Three electrons in a double well, in one dimension

Three electrons (ħ = m = 1) move in the continuum on the whole line, in the potential v(x) = −4 exp(−(x + 1)²/0.5625) − 4.5 exp(−(x − 1)²/0.5625). They have the softened Coulomb repulsion w(r) = 1/√(r² + 0.25). E is the lowest doublet.

Bounds, including those on v, orbital energies and Onsager's cost, are rounded outwards (lower ones down, upper ones up); a tiny safety margin can shift even round values. Gaps and the percentage recovered come from the printed numbers.

Cutting the line at ±6 with Neumann conditions can only lower E, and v ≥ −0.001 outside. With one, two or three electrons out there, their repulsion dropped and the rest bounded as below, the energy is at least −4.947 − 0.001 = −4.948, −2.940 − 2 × 0.001 = −2.942 or −3 × 0.001 = −0.003. So a lower bound for |x| < 6 holds on the whole line, up to −4.948.

Inside the cuts, orbitals 1 to 6 have energies of at least −2.940, −2.432, −0.569, 0.006, 0.077, 0.244. Dropping w gives E ≥ −2 × 2.940 − 2.432 = −8.312.

Onsager: w is positive definite, so the three electrons with countercharges 1.1 and 1.4 at −1 and 1 have energy ≥ 0, self-terms included. In place of their repulsion, v gains 1.1w(|x + 1|) + 1.4w(|x − 1|), at a cost of ½(3 + 1.1² + 1.4²)w(0) + 1.54w(2) ≤ 6.918. The new levels inside the cuts give E ≥ −2 × 0.222 + 0.111 − 6.918 = −7.251, recovering 42% of w's effect (about 2.51).

A preliminary trial state gives E ≤ −5.8. Bazley's inequality w ≥ P[P(w + c)⁻¹P]⁻¹P − c holds for any projection P and shift c > 0. If P keeps the orbital products with energy under the cutoff −5.8 + 3c, all others stay at or above −5.8, and a finite matrix gives the bound. Projected singly, the pairs in the orbitals (1,1,2), even or odd under exchange, would trade means for harmonic means:
pair | number | ⟨w⟩ | 1/⟨1/(w + 0.05)⟩ − 0.05
(1,1) even | 1 | 1.273 | 1.015
(1,2) odd | 1.5 | 0.766 − 0.218 ≈ 0.548 | 0.496
(1,2) even | 0.5 | 0.766 + 0.218 ≈ 0.984 | 0.714
First order is about −8.312 + 1.273 + 1.5 × 0.548 + 0.5 × 0.984 ≈ −5.725. The cutoff −5.65 keeps seven doublets and gives −5.923. The best trial state's main configurations in the first eight orbitals have these uncertified weights.
orbitals | energy | in that matrix's lowest state | in the best trial state (hard-wall orbitals)
(1,1,2) | −2 × 2.940 − 2.432 = −8.312 | 0.9841 | 0.9724
(1,2,3) | −2.940 − 2.432 − 0.569 = −5.941 | 0.0071 | 0.0086
(1,1,3) | −2 × 2.940 − 0.569 = −6.449 | 0.0064 | 0.0068
(1,1,4) | −2 × 2.940 + 0.006 = −5.874 | 0.0006 | 0.0037
(1,2,4) | −2.940 − 2.432 + 0.006 = −5.366 | left out | 0.0015
(1,1,6) | −2 × 2.940 + 0.244 = −5.636 | left out | 0.0013
(2,3,3) | −2.432 − 2 × 0.569 = −3.570 | left out | 0.0011
all others | – | 0.0018 | 0.0046

Rayleigh–Ritz with walls at ±6 gives upper bounds, and gaps are relative to w's effect, 2.51.
c | cutoff | Neumann states | lower | upper | gap | time
0.05 | −5.65 | 7 | −5.93 | −5.77 | 6.4% | 90 ms
0.3 | −4.9 | 17 | −5.881 | −5.781 | 4.0% | 30 ms
1 | −2.8 | 52 | −5.832 | −5.796 | 1.4% | 0.12 s
2 | 0.2 | 204 | −5.813 | −5.802 | 0.44% | 0.12 s
3 | 3.2 | 493 | −5.8084 | −5.8041 | 0.17% | 0.38 s
5 | 9.2 | 1287 | −5.8061 | −5.8049 | 0.048% | 1.6 s
At the fixed cutoff 3.2, c = 0.15 gives −5.8190, c = 1.5 gives −5.8108, c = 3 gives −5.8084 and c = 3.3 gives only the omitted states' 3.2 − 3 × 3.3 = −6.7. Altogether −5.8061 ≤ E ≤ −5.8049.

Other repulsions give:
w | E
0.1/√(r² + 0.25) | [−8.05324, −8.05311]
0.25/√(r² + 0.25) | [−7.67007, −7.66942]
0.5/√(r² + 0.25) | [−7.0397, −7.0379]
1.5/√(r² + 0.25) | [−4.645, −4.610]